Lowest energy at 3/2 flux quanta per cell in an oblique lattice with plane group p1

A spinless charge in the infinite plane has H = (−i∇ − A)² + V, with

V = 0.1 C₁ − 0.05 C₂ + 0.05 C₃
C₁ = cos x
C₂ = cos y
C₃ = sin(x − y)

The coordinates are the phases bᵢ·r of the cell's reciprocal basis, so ∇² = ∂x² + 0.5∂x∂y + 1.25∂y², with energies in units of ħ²b₁²/2m. Reciprocal vectors G = (h, j) have integer entries, and |G|² = h² + 0.5hj + 1.25j². Lengths are in units of 1/b₁. The field B = curl A is uniform, and B times the cell's area is 2π × 3/2. Bound the bottom E₀ of the spectrum.

Bounds are rounded outwards (lower ones down, upper ones up) unless marked ≈, and the factors exp(−X/2) and √(1 − exp(−X)) below are rounded up. Percentages come from the printed numbers.

The cell's area is 4π²/√1.1875, so B ≈ 0.26015262, and without V the Landau levels are (2n + 1)B. Term by term V ≥ −(0.1×1 + 0.05×1 + 0.05×1) = −0.2, and subdividing the cell proves V ≥ v = −0.177. Hence E₀ ≥ B + v ≥ 0.0831. By the diamagnetic inequality, E₀ is also at least its value with no field, which plane waves put above −0.0067. To mix the two, let K = (−i∇ − A)² ≥ B and write H = 0.9K + (0.1K + V). The bracket is at least the bottom of −0.1∇² + V, which plane waves put above −0.0551. So E₀ ≥ 0.9B − 0.0551 ≥ 0.1790, better than either.

Let P project on the lowest Landau level. It turns a wave exp(iG·r) into exp(−X/2) times a unitary, with X = |G|²/2B. These are the waves of V and V²:

wave | G² | sum of coefficients' sizes ≤ | X | exp(−X/2) ≤
C₁ | 1 | 1 | 1.922 | 0.383
C₂ | 1.25 | 1 | 2.402 | 0.301
C₃ | 1.75 | 1 | 3.363 | 0.187
C₄ = sin x | 1 | 1 | 1.92 | 0.383
C₅ = sin y | 1.25 | 1 | 2.402 | 0.301
C₆ = cos(x − y) | 1.75 | 1 | 3.36 | 0.187
C₇ = cos(x + y) | 2.75 | 1 | 5.29 | 0.072
C₈ = cos 2x | 4 | 1 | 7.69 | 0.022
C₉ = sin(2x − y) | 4.25 | 1 | 8.17 | 0.017
C₁₀ = sin(x − 2y) | 5 | 1 | 9.61 | 0.009
C₁₁ = cos 2y | 5 | 1 | 9.61 | 0.009
C₁₂ = cos(2x − 2y) | 7 | 1 | 13.5 | 0.002

So ‖PVP‖ ≤ 0.1×0.383 + 0.05×0.301 + 0.05×0.187 = 0.0627. Each wave leaks out of the level with amplitude √(1 − exp(−X)), so the squared coupling to higher levels is at most (0.1×0.924 + 0.05×0.954 + 0.05×0.983)² ≤ 0.0359. It's also at most ‖PV²P‖, and
V² = 0.0075 − 0.0025 C₄ − 0.005 C₅ − 0.005 C₆ − 0.005 C₇ + 0.005 C₈ + 0.005 C₉ − 0.0025 C₁₀ + 0.00125 C₁₁ − 0.00125 C₁₂
makes that at most 0.0075 + 0.0025×0.383 + 0.005×0.301 + 0.005×0.187 + 0.005×0.072 + 0.005×0.022 + 0.005×0.017 + 0.0025×0.009 + 0.00125×0.009 + 0.00125×0.002 ≤ 0.0115. The two blocks of H are at least B − 0.0627 ≥ 0.19745 and 3B + v ≥ 0.60345. The 2×2 matrix with that diagonal and squared coupling 0.0115 gives E₀ ≥ 0.1708, which is no improvement. From above, the level's Gaussian state damps each wave by exp(−X). Centred at (1, 11/6)π, where C₁ ≈ −1.000, C₂ ≈ 0.866 and C₃ ≈ −0.500, it gives E₀ ≤ 0.2408.

The unitaries for (1, 0) and (0, 1) commute up to exp(±2πi × 2/3), so they reduce to 3×3 clock and shift matrices, times phases exp(iθ₁) and exp(iθ₂). Now let P keep N levels. At each θ, Ritz's method gives an upper bound. Any E < (2N + 1)B + v is a lower one if no eigenvalue falls below it on subtracting [PV²P − (PVP)²]/[(2N + 1)B + v − E] (Schur). The best state's energy is stationary in θ, so a grid of half-spacing δ misses it by at most ½Σ|V(G)|(|h| + |j|)²δ² ≈ 0.175δ², an allowance that the lower bounds include.

N | (2N + 1)B + v | E₀ ≥ | E₀ ≤ | width/(B − E₀) | allowance for θ | time
1 | 0.60 | 0.2046 | 0.2191 | 32% | 6.6×10⁻⁵ | 0.2 s
2 | 1.12 | 0.2126 | 0.2188 | 14% | 6.6×10⁻⁵ | 0.2 s
4 | 2.16 | 0.21456 | 0.21557 | 2.2% | 7.3×10⁻⁶ | 0.3 s
8 | 4.25 | 0.214731 | 0.214751 | 0.044% | 7.3×10⁻⁶ | 0.5 s
20 | 10.49 | 0.2147324 | 0.2147398 | 0.016% | 7.3×10⁻⁶ | 1.7 s

So 0.2147324 ≤ E₀ ≤ 0.2147398, and the lattice lowers the energy by between 0.0454128 and 0.0454203. The lowest level's upper bound alone finds 90% of the proved 0.0454128. At other fields:

flux quanta | B | E₀ | B − E₀
0 | 0 | [−0.0067, −0.0066] | [0.0066, 0.0067]
1 | 0.17344 | [0.1359, 0.1361] | [0.0373, 0.0376]
3/2 | 0.26015262 | [0.2147324, 0.2147398] | [0.0454128, 0.0454203]
4 | 0.69374 | [0.6103, 0.6104] | [0.0833, 0.0835]